Two-dimensional C₂¹¹⁺ at a bond length of 0.06, odd in z: a lower bound from the local energy, built term by term

An electron moves in the xz plane around two fixed nuclei on the z axis: A, of charge 6, at z = −0.03, and B, of charge 6, at z = 0.03. Its distances are a from A and b from B. E is the lowest level that is odd in z. In atomic units, without the constant Coulomb energy between A and B,
  H = −∇²/2 + V, with V = −6/a − 6/b.
A large variational calculation gives E ≈ −37.9957 (computed), and the continuum for this symmetry starts at 0. The task is to prove a lower bound without a basis set.

The configurations are |a − b| ≤ 0.06 ≤ a + b. Let c = (a² + b² − 0.0036)/(2ab), the cosine of the angle between the directions to A and B. Also z = (a² − b²)/0.12. The lowest state is unique and has no nodes beyond those that its symmetry forces, so it is χ times a function of a and b that is symmetric in a and b, where χ = z. As ∇²χ = 0, ∇²(χf) = χΔf, where Δf = ∇²f + 2∇χ·∇f/χ. Then
  |∇a|² = 1, |∇b|² = 1, ∇a·∇b = c, Δa = 3/(50az) + 3/a, Δb = 3/b − 3/(50bz).

The local energy of φ = χ exp(−S) is
  W = Hφ/φ = V + ΔS/2 − |∇S|²/2.
For any state ψ of this form, integration by parts gives ⟨ψ|H − W|ψ⟩ = ∫|∇ψ − ψ∇φ/φ|²/2 ≥ 0, so E ≥ inf W (Barta's inequality). Here S must be finite inside the region. It may have cusps, but no kink across a line, which would add a delta function to W. W is concave in the coefficients of S, so optimizing them is a convex problem with one constraint for each configuration, and only a few constraints are active. Adding a multiple of f to S changes W at the rate Δf/2 − ∇S·∇f. It can raise the best bound by at most its coefficient times the sum of these rates, weighted by the active constraints' Lagrange multipliers. Limits are for ε → 0⁺. Where W diverges, the constraint is that its leading coefficient is not negative, and the rates are those of that coefficient. The rates use the printed coefficients. Multipliers and optimized values are only computed. The multipliers add up to 1, apart from those where W diverges, and negligible ones are left out. “Proved” means that W ≥ the bound, with its denominators cleared, was verified rigorously for all configurations by Bernstein subdivision. Proved bounds are rounded down, and the gaps and their percentages come from the bounds and E as printed.

Start with S = α(a + b), for which
  W = 3α/(100az) − 3α/(100bz) + 3(α − 4)/(2a) + 3(α − 4)/(2b) − α² − α²c.
With α = 12, E ≥ −290 is proved, which leaves a gap of 250 to the computed E.
At the optimum, the active constraints are:
  (1) a = 1/ε + 0.06, b = 1/ε (far away, on the axis, on the side of B): W → −2α², multiplier 1
  (2) a = 0.06 + ε, b = ε (at B): εW → α/2 − 6, multiplier 96

Each new term comes from a scan of simple ones, with constants sized from the variational wave function. Every candidate in turn is added, with all the coefficients roughly optimized, and one is picked by how much of the gap it closes, with a penalty for a long Δf. The other candidates shown are sampled afterwards, favouring those that gain, but leaving out any that beat it or nearly tie. Pairs of the candidates shown are tried too, though some may be skipped. A pair is kept only if it looks clearly better than those tried that include the term picked and have no tiny coefficient. The search also tries dropping a term that it added earlier, or changing any constant in it. These tries are reported only when they are adopted.

Round 1. About 35 candidates are tried for a term βf, including these:
  f = ln(a + b), Δf = 3/(50az(a + b)) − 3/(50bz(a + b)) + 3/(a(a + b)) + 3/(b(a + b)) − 2(1 + c)/(a + b)².
  f = ln(0.02 + ab), Δf = −(27 − 10000a² + 900ab − 10000b² − 250000a³b − 250000ab³)/(50ab(1 + 50ab)²).
  f = a²/(0.05 + a²) + b²/(0.05 + b²), Δf = 3/(25z(0.05 + a²)) + 8/(0.05 + a²) − 3a²/(25z(0.05 + a²)²) − 16a²/(0.05 + a²)² + 8a⁴/(0.05 + a²)³ − 3/(25z(0.05 + b²)) + 8/(0.05 + b²) + 3b²/(25z(0.05 + b²)²) − 16b²/(0.05 + b²)² + 8b⁴/(0.05 + b²)³.
  f = a²/(0.02 + a²) + b²/(0.02 + b²), Δf = 3/(25z(0.02 + a²)) + 8/(0.02 + a²) − 3a²/(25z(0.02 + a²)²) − 16a²/(0.02 + a²)² + 8a⁴/(0.02 + a²)³ − 3/(25z(0.02 + b²)) + 8/(0.02 + b²) + 3b²/(25z(0.02 + b²)²) − 16b²/(0.02 + b²)² + 8b⁴/(0.02 + b²)³.
With all the coefficients optimized again:
  f | rates at (1), (2) | weighted sum | best β | bound
  ln(a + b) | 0, 8.3 | 800 | 0.49 | −43
  ln(0.02 + ab) | 0, 1.5 | 140 | 0.98 | −205
  a²/(0.05 + a²) + b²/(0.05 + b²) | 0, 0 | 0 | no gain (meaning under about 1% of what is left to gain)
  a²/(0.02 + a²) + b²/(0.02 + b²) | 0, 0 | 0 | no gain
Keep ln(a + b), so that S = α(a + b) + β ln(a + b).
With β = 0.49 and α = 3.9, E ≥ −43.3 is proved, which leaves a gap of 5.3.
At the optimum, the active constraints are:
  (1) a = 0.18, b = 0.12 (on the axis, on the side of B): multiplier 1
  (2) a = 0.06 + ε, b = ε (at B): εW → α/2 + 25β/3 − 6, multiplier 3.3
Constraint (1) lies on a = 0.06 + b, where
  W = 3(α − 4)/(2b) − 3α/(b(3 + 100b)) + 150α/((3 + 100b)(3 + 50b)) + 150β/((3 + 100b)(3 + 50b)(0.06 + 2b)) − 3β/(b(3 + 100b)(0.06 + 2b)) + 75(α − 4)/(3 + 50b) + 75β/((3 + 50b)(0.06 + 2b)) + 3β/(2b(0.06 + 2b)) − 2β/(0.06 + 2b)² − (2α + 2β/(0.06 + 2b))²/2.

Round 2. About 35 candidates are tried for a term γf, including these:
  f = ln(a² + b²), Δf = 16/(a² + b²) − 4a²/(a² + b²)² − 4b²/(a² + b²)² − 8abc/(a² + b²)².
  f = ab, Δf = −3a/(50bz) + 3b/(50az) + 3a/b + 3b/a + 2c. It makes ε²W → −2γ² at a = 1/ε + 0.06, b = 1/ε, so γ = 0.
  f = ln(0.2 + ab), Δf = −(27 − 10000a² + 90ab − 10000b² − 25000a³b − 25000ab³)/(500ab(1 + 5ab)²).
  f = ln(0.1 + a + b), Δf = 3/(50az(0.1 + a + b)) − 3/(50bz(0.1 + a + b)) + 3/(a(0.1 + a + b)) + 3/(b(0.1 + a + b)) − 2(1 + c)/(0.1 + a + b)².
  f = (a − b)⁶, Δf = 9(a − b)⁵/(25az) + 9(a − b)⁵/(25bz) + 18(a − b)⁵/a − 18(a − b)⁵/b + 60(1 − c)(a − b)⁴.
One more from the sample is left out, because its weighted sum of rates is unreliable.
With all the coefficients optimized again:
  f | rates at (1), (2) | weighted sum | best γ | bound
  ln(a² + b²) | −53, 0 | −53 | −0.0096 | −42.6
  ln(0.2 + ab) | 2.5, 0.15 | 3.0 | 1.3 | −39.9
  ln(0.1 + a + b) | −17, 3.1 | −6.8 | −0.58 | −39.7
  (a − b)⁶ | −0.0000065, −0.0000023 | −0.000014 | −45000 | −42.7
Keep ln(0.1 + a + b), so that S = α(a + b) + β ln(a + b) + γ ln(0.1 + a + b).
With γ = −0.6, β = 0.678 and α = 4.46, E ≥ −39.79 is proved, which leaves a gap of 1.8.
At the optimum, the active constraints are:
  (1) a = 0.152, b = 0.092 (on the axis, on the side of B): multiplier 0.8
  (2) a = 1/ε + 0.06, b = 1/ε (far away, on the axis, on the side of B): W → −2α², multiplier 0.2
  (3) a = 0.06 + ε, b = ε (at B): εW → α/2 + 25β/3 + 25γ/8 − 6, multiplier 2

Round 3. About 30 candidates are tried for a term δf, including these:
  f = ln(0.02 + ab).
  f = ab. It makes ε²W → −2δ² at a = 1/ε + 0.06, b = 1/ε, so δ = 0.
  f = a² + b², Δf = 16. It makes ε²W → −8δ² at a = 1/ε + 0.06, b = 1/ε, so δ = 0.
  f = (a − b)⁴, Δf = 6(a − b)³/(25az) + 6(a − b)³/(25bz) + 12(a − b)³/a − 12(a − b)³/b + 24(1 − c)(a − b)².
  f = a/(0.5 + a) + b/(0.5 + b), Δf = 3/(50az(0.5 + a)) + 3/(a(0.5 + a)) − 3/(50z(0.5 + a)²) − 5/(0.5 + a)² + 2a/(0.5 + a)³ − 3/(50bz(0.5 + b)) + 3/(b(0.5 + b)) + 3/(50z(0.5 + b)²) − 5/(0.5 + b)² + 2b/(0.5 + b)³.
  f = (a − b)⁶.
  f = ln(0.2 + a) + ln(0.2 + b), Δf = 3/(50az(0.2 + a)) + 3/(a(0.2 + a)) − 1/(0.2 + a)² − 3/(50bz(0.2 + b)) + 3/(b(0.2 + b)) − 1/(0.2 + b)².
With all the coefficients optimized again:
  f | rates at (1), (2), (3) | weighted sum | best δ | bound
  ln(0.02 + ab) | 17, 0, 1.5 | 17 | 0.096 | −38.71
  (a − b)⁴ | −0.0019, 0, −0.00043 | −0.0024 | −270 | −39.18
  a/(0.5 + a) + b/(0.5 + b) | 0.14, 0, 1 | 2.1 | 1.0 | −38.62
  (a − b)⁶ | −0.000010, 0, −0.0000023 | −0.000013 | −42000 | −39.30
  ln(0.2 + a) + ln(0.2 + b) | 0.56, 0, 2.5 | 5.4 | 0.49 | −38.45
Keep ln(0.2 + a) + ln(0.2 + b), so that S = α(a + b) + β ln(a + b) + γ ln(0.1 + a + b) + δ(ln(0.2 + a) + ln(0.2 + b)).
With δ = 0.5, γ = −1.19, β = 0.775 and α = 4.045, E ≥ −38.46 is proved, which leaves a gap of 0.46.
At the optimum, the active constraints are:
  (1) a = 0.26, b = 0.2 (on the axis, on the side of B): multiplier 0.791
  (2) a = 0.1, b = 0.04 (on the axis, on the side of B): multiplier 0.2
  (3) a = 0.05, b = 0.01 (between A and B, on the side of B): multiplier 0.009

Round 4. About 25 candidates are tried for a term ηf, including these:
  f = ln(0.05 + ab), Δf = −(27 − 10000a² + 360ab − 10000b² − 100000a³b − 100000ab³)/(125ab(1 + 20ab)²).
  f = ln(0.1 + a² + b²), Δf = 16/(0.1 + a² + b²) − 4a²/(0.1 + a² + b²)² − 4b²/(0.1 + a² + b²)² − 8abc/(0.1 + a² + b²)².
  f = a²/(0.2 + a²) + b²/(0.2 + b²), Δf = 3/(25z(0.2 + a²)) + 8/(0.2 + a²) − 3a²/(25z(0.2 + a²)²) − 16a²/(0.2 + a²)² + 8a⁴/(0.2 + a²)³ − 3/(25z(0.2 + b²)) + 8/(0.2 + b²) + 3b²/(25z(0.2 + b²)²) − 16b²/(0.2 + b²)² + 8b⁴/(0.2 + b²)³.
  f = ln(a² + b²).
  f = a² + b². It makes ε²W → −8η² at a = 1/ε + 0.06, b = 1/ε, so η = 0.
  f = 1/(a² + b²), Δf = −18/(625(a² + b²)³).
  f = ln(0.05 + a²) + ln(0.05 + b²), Δf = 3/(25z(0.05 + a²)) + 8/(0.05 + a²) − 4a²/(0.05 + a²)² − 3/(25z(0.05 + b²)) + 8/(0.05 + b²) − 4b²/(0.05 + b²)².
With all the coefficients optimized again:
  f | rates at (1), (2), (3) | weighted sum | best η | bound
  ln(0.05 + ab) | −13.7, 45.4, −8.54 | −1.8 | −0.096 | −38.32
  ln(0.1 + a² + b²) | −13.6, 35.9, 78.0 | −2.9 | −0.053 | −38.35
  a²/(0.2 + a²) + b²/(0.2 + b²) | −7.4, 20, 39 | −1.5 | −0.075 | −38.35
  ln(a² + b²) | −44, 85, 2600 | 5.6 | no gain
  1/(a² + b²) | 750, 18000, −820000 | −3200 | no gain
  ln(0.05 + a²) + ln(0.05 + b²) | −27, 72, 150 | −5.6 | −0.027 | −38.35
Some of their pairs, including the one that looked best, as ηf + ζg:
  f | g | best η, ζ | bound
  ln(0.05 + ab) | ln(a² + b²) | −0.16, 0.0037 | −38.27
  1/(a² + b²) | ln(0.05 + a²) + ln(0.05 + b²) | −0.000012, −0.041 | −38.25
  ln(0.1 + a² + b²) | ln(0.05 + a²) + ln(0.05 + b²) | −0.70, 0.33 | −38.27
  ln(0.1 + a² + b²) | ln(a² + b²) | −0.098, 0.0067 | −38.20
Keep ln(0.1 + a² + b²) and ln(a² + b²), so that S = α(a + b) + β ln(a + b) + γ ln(0.1 + a + b) + δ(ln(0.2 + a) + ln(0.2 + b)) + η ln(0.1 + a² + b²) + ζ ln(a² + b²).
With ζ = 0.007, η = −0.1, δ = 0.6, γ = −1.359, β = 0.796 and α = 4.255, E ≥ −38.21 is proved, which leaves a gap of 0.21.
At the optimum, the active constraints are:
  (1) a = 0.214, b = 0.154 (on the axis, on the side of B): multiplier 0.615
  (2) a = 0.46, b = 0.4 (on the axis, on the side of B): multiplier 0.2
  (3) a = 0.107, b = 0.047 (on the axis, on the side of B): multiplier 0.09
  (4) a = 0.084, b = 0.042 (on the side of B): multiplier 0.09
  (5) a = 0.0555, b = 0.0045 (between A and B, on the side of B): multiplier 0.005

Round 5. About 16 candidates are tried for a term κf, including these:
  f = 1/(a² + b²).
  f = ab. It makes ε²W → −2κ² at a = 1/ε + 0.06, b = 1/ε, so κ = 0.
  f = ln(0.05 + a²) + ln(0.05 + b²).
  f = ln(0.02 + a²) + ln(0.02 + b²), Δf = 3/(25z(0.02 + a²)) + 8/(0.02 + a²) − 4a²/(0.02 + a²)² − 3/(25z(0.02 + b²)) + 8/(0.02 + b²) − 4b²/(0.02 + b²)².
The rates are left out, because not all their weighted sums are reliable.
With all the coefficients optimized again:
  f | best κ | bound
  1/(a² + b²) | 0.000021 | −38.179
  ln(0.05 + a²) + ln(0.05 + b²) | 0.15 | −38.164
  ln(0.02 + a²) + ln(0.02 + b²) | no gain
Keep ln(0.05 + a²) + ln(0.05 + b²), so that S = α(a + b) + β ln(a + b) + γ ln(0.1 + a + b) + δ(ln(0.2 + a) + ln(0.2 + b)) + η ln(0.1 + a² + b²) + ζ ln(a² + b²) + κ(ln(0.05 + a²) + ln(0.05 + b²)).
With κ = 0.15, ζ = 0.006, η = −0.395, δ = 0.57, γ = −1.3, β = 0.7838 and α = 4.239, E ≥ −38.172 is proved, which leaves a gap of 0.18.
At the optimum, the active constraints are:
  (1) a = 0.31, b = 0.25 (on the axis, on the side of B): multiplier 0.604
  (2) a = 0.13, b = 0.07 (on the axis, on the side of B): multiplier 0.27
  (3) a = 0.086, b = 0.061 (on the side of B): multiplier 0.12
  (4) a = 0.0555, b = 0.0045 (between A and B, on the side of B): multiplier 0.006

Round 6. About 9 candidates are tried for a term νf, including these:
  f = 1/(a² + b²).
  f = (a − b)⁴.
  f = a/(0.05 + a) + b/(0.05 + b), Δf = 3/(50az(0.05 + a)) + 3/(a(0.05 + a)) − 3/(50z(0.05 + a)²) − 5/(0.05 + a)² + 2a/(0.05 + a)³ − 3/(50bz(0.05 + b)) + 3/(b(0.05 + b)) + 3/(50z(0.05 + b)²) − 5/(0.05 + b)² + 2b/(0.05 + b)³.
  f = a²/(0.02 + a²) + b²/(0.02 + b²).
With all the coefficients optimized again:
  f | rates at (1), (2), (3), (4) | weighted sum | best ν | bound
  1/(a² + b²) | 410, 8100, 15000, −490000 | 1300 | 0.000015 | −38.145
  (a − b)⁴ | −0.00033, −0.0028, 0.0034, 0.050 | −0.00025 | no gain
  a/(0.05 + a) + b/(0.05 + b) | −6.6, −13, −18, 1100 | −3.1 | −0.0087 | −38.141
  a²/(0.02 + a²) + b²/(0.02 + b²) | −19, 31, 83, 300 | 8.7 | 0.012 | −38.101
Keep a²/(0.02 + a²) + b²/(0.02 + b²), so that S = α(a + b) + β ln(a + b) + γ ln(0.1 + a + b) + δ(ln(0.2 + a) + ln(0.2 + b)) + η ln(0.1 + a² + b²) + ζ ln(a² + b²) + κ(ln(0.05 + a²) + ln(0.05 + b²)) + ν(a²/(0.02 + a²) + b²/(0.02 + b²)).
With ν = 0.012, κ = 0.21, ζ = 0.002, η = −0.504, δ = 0.52, γ = −1.282, β = 0.7901 and α = 4.2753, E ≥ −38.105 is proved, which leaves a gap of 0.11.

In all, S = 4.2753(a + b) + 0.7901 ln(a + b) − 1.282 ln(0.1 + a + b) + 0.52(ln(0.2 + a) + ln(0.2 + b)) − 0.504 ln(0.1 + a² + b²) + 0.002 ln(a² + b²) + 0.21(ln(0.05 + a²) + ln(0.05 + b²)) + 0.012(a²/(0.02 + a²) + b²/(0.02 + b²))
gives E ≥ −38.105. The gap is 0.043% of the first one, and 0.29% of the binding energy. Optimized, all the terms give −38.101, and leaving out one that was added earlier would give:
  without ln(a + b): −44.0
  without ln(0.1 + a + b): −39.36
  without ln(0.2 + a) + ln(0.2 + b): −38.56
  without ln(0.1 + a² + b²): −38.22
  without ln(a² + b²): −38.125
  without ln(0.05 + a²) + ln(0.05 + b²): −38.20